Conserved strings in a compass model in a field on an open chain of three sites

Each site has a spin ½ with Pauli matrices X, Y, Z, and a string is a product of these. Find the lowest eigenvalue E₀, and the next, of
  (a) H = −4X₁X₂ − 4Z₂Z₃ − X₁ − X₂ − 2X₃
  (b) H = −3X₁X₂ − 3Z₂Z₃ − 2X₁ − X₂ − 2X₃
  (c) H = −2Z₁Z₂ − 3X₂X₃ − X₁ − X₂ − X₃

Lower bounds are rounded down. Percentages come from the rounded numbers as printed.

(a) A sum Σ aP of mutually anticommuting strings squares to Σ a², so it is at least −√(Σ a²). Splitting the terms into such groups,
  −4X₁X₂ − 4Z₂Z₃ ≥ −√(16 + 16) = −4√2
  −X₁ − X₂ − 2X₃ ≥ −4 (term by term)
and E₀ ≥ −4 − 4√2 ≥ −9.6569.

The independent strings q₁ = X₁ and q₂ = X₂X₃ commute with each other and with every term, so each can be set to ±1. Since X₁X₂ = q₁·X₂, X₃ = q₂·X₂, X₁ = q₁,
  H = −q₁ − 4Z₂Z₃ + (−4q₁ − 1 − 2q₂)X₂.
Here Z₂Z₃ and X₂ anticommute. In a sector their sum is traceless, and gives a square root with either sign.

Each row is a sector. Its lowest level is the constant, if any, minus the length of each vector of coefficients.
q₁ q₂ | constant | coefficients of Z₂Z₃, X₂ | lowest level
+ + | −1 | (−4, −7) | −1 − √65 ≈ −9.062
+ − | −1 | (−4, −3) | −6
− + | 1 | (−4, 1) | 1 − √17 ≈ −3.123
− − | 1 | (−4, 5) | 1 − √41 ≈ −5.403

Each choice of the q's and of the roots' signs holds one state. So E₀ = −1 − √65 ≈ −9.0623, with one state. The next level is −6, and the gap is −5 + √65 ≈ 3.0623. The first bound was 6.6% too low.

(b) Grouping the terms,
  −3X₁X₂ − 3Z₂Z₃ ≥ −√(9 + 9) = −3√2
  −2X₁ − X₂ − 2X₃ ≥ −5 (term by term)
and E₀ ≥ −5 − 3√2 ≥ −9.2427.

As before,
  H = −2q₁ − 3Z₂Z₃ + (−3q₁ − 1 − 2q₂)X₂.

q₁ q₂ | constant | coefficients of Z₂Z₃, X₂ | lowest level
+ + | −2 | (−3, −6) | −2 − 3√5 ≈ −8.708
+ − | −2 | (−3, −2) | −2 − √13 ≈ −5.606
− + | 2 | (−3, 0) | −1
− − | 2 | (−3, 4) | −3

Each choice of the q's and of the roots' signs holds one state. So E₀ = −2 − 3√5 ≈ −8.7082, with one state. The next level is −2 − √13, and the gap is 3√5 − √13 ≈ 3.1027. The first bound was 6.1% too low.

(c) Grouping the terms,
  −2Z₁Z₂ − 3X₂X₃ ≥ −√(4 + 9) = −√13
  −X₁ − X₂ − X₃ ≥ −3 (term by term)
and E₀ ≥ −3 − √13 ≥ −6.6056.

The independent strings q₁ = X₃ and q₂ = X₁X₂ commute with each other and with every term, so each can be set to ±1. Since X₂X₃ = q₁q₂·X₁, X₂ = q₂·X₁, X₃ = q₁,
  H = −q₁ − 2Z₁Z₂ + (−3q₁q₂ − 1 − q₂)X₁.
Here Z₁Z₂ and X₁ anticommute. In a sector their sum is traceless, and gives a square root with either sign.

q₁ q₂ | constant | coefficients of Z₁Z₂, X₁ | lowest level
+ + | −1 | (−2, −5) | −1 − √29 ≈ −6.385
+ − | −1 | (−2, 3) | −1 − √13 ≈ −4.606
− + | 1 | (−2, 1) | 1 − √5 ≈ −1.236
− − | 1 | (−2, −3) | 1 − √13 ≈ −2.606

Each choice of the q's and of the roots' signs holds one state. So E₀ = −1 − √29 ≈ −6.3852, with one state. The next level is −1 − √13, and the gap is −√13 + √29 ≈ 1.7796. The first bound was 3.5% too low.